A waveguide of width 2 with two bulges

x | 0 | 1 | 3 | 6 | 12 | 13 | 15 | 17
ceiling | 2 | 0 | 0 | −2 | 0 | −2 | −5 | −3
floor | 0 | −2 | −3 | −3 | −4 | −5 | −6 | −5

Two hard walls run straight between these heights, and level beyond them. Bound the eigenvalues λₙ of −∇² below the continuum.

Bounds are rounded outwards (lower ones down, upper ones up), and all levels with the potential V are rounded down. Gaps and percentages come from the printed numbers, and those over 300% keep two significant digits.

The continuum's edge is π²/4 = 2.467401. A cross-section of width w costs at least V = π²/w², so the lowest level of −f″ + Vf is a lower bound. Trial states f(x) times the local transverse ground state instead see W = V + (π²(a² + ab + b²)/3 + (a − b)²/4)/w², where a and b are the floor's and ceiling's slopes. So every level of −f″ + Wf is an upper bound (Born–Huang).

x | w | a, b | Ww²
0 to 1 | 2 | −2, −2 | 5π² = 49.35
1 to 3 | 2 to 3 | −1/2, 0 | 13π²/12 + 1/16 = 10.75
3 to 6 | 3 to 1 | 0, −2/3 | 31π²/27 + 1/9 = 11.44
6 to 12 | 1 to 4 | −1/6, 1/3 | 37π²/36 + 1/16 = 10.21
12 to 13 | 4 to 3 | −1, −2 | 10π²/3 + 1/4 = 33.15
13 to 15 | 3 to 1 | −1/2, −3/2 | 25π²/12 + 1/4 = 20.81
15 to 17 | 1 to 2 | 1/2, 1 | 19π²/12 + 1/16 = 15.69

At the energy edge − κ², the solution that decays on the left starts with f′/f = κ. By Sturm, a level lies lower exactly if f has a node or ends with f′/f < −κ. In unit steps, integrate with each step's least V at κ = 1.3, and with its largest W at κ = 0.89. The integration carries unrounded values.

to x | w there | least V | f′/f | largest W | f′/f
1 | 2 | 2.467 | 1.300 | 12.337 | 3.260
2 | 5/2 | 1.579 | 0.952 | 2.689 | 1.159
3 | 3 | 1.097 | 0.667 | 1.721 | 0.562
4 | 7/3 | 1.097 | 0.596 | 2.102 | 0.627
5 | 5/3 | 1.813 | 0.950 | 4.119 | 1.506
6 | 1 | 3.553 | 1.634 | 11.443 | 3.121
7 | 3/2 | 4.386 | 1.893 | 10.206 | 2.921
8 | 2 | 2.467 | 1.336 | 4.536 | 1.722
9 | 5/2 | 1.579 | 0.956 | 2.552 | 1.025
10 | 3 | 1.097 | 0.667 | 1.633 | 0.482
11 | 7/2 | 0.806 | 0.419 | 1.134 | −0.116
12 | 4 | 0.617 | 0.173 | 0.833 | −1.575
13 | 3 | 0.617 | 0.002 | 3.683 | −26.5
14 | 2 | 1.097 | 0.291 | 5.203 | node
15 | 1 | 2.467 | 1.183 | 20.812 | –
16 | 3/2 | 4.386 | 1.880 | 15.689 | –
17 | 2 | 2.467 | 1.336 | 6.973 | –

The first ends above −1.3 with no node, so no level is below 0.7774. The second has a node, so λ₁ ≤ 1.676. These and finer steps give these levels, where with V only the first is a bound:

step | levels with V | with W
1 | 0.9691, 1.582, 1.701 | 1.659
1/4 | 1.075, 1.764, 1.903 | 1.459, 2.206
1/32 | 1.113, 1.831, 1.971 | 1.412, 2.117

Cutting off a lead 1.5 widths down with a Robin wall of coefficient κ leaves a tail that costs at least its threshold minus κ². So λₙ is at least the smaller of that and the cut region's n-th level, which finite elements bound by Lehmann–Goerisch. The same functions, with tails that decay at the rate κ, give upper bounds. Binding is the edge minus the upper bound.

n | κ | lower | upper | binding/edge | gap/binding
1 | 1.058 | 1.34722 | 1.34723 | 45.4% | 0.00089%
2 | 0.6236 | 2.07840 | 2.07841 | 15.8% | 0.0026%
3 | 0.2667 | 2.39621 | 2.39622 | 2.88% | 0.014%

Neumann cuts at x = 0 and 17 leave level 4 at or above 3.269, so exactly three levels lie below the edge. Of the binding energies of the first three, in steps of 1/32, V gives 121%, 164% and 700%, and W gives 94%, 90% and nothing.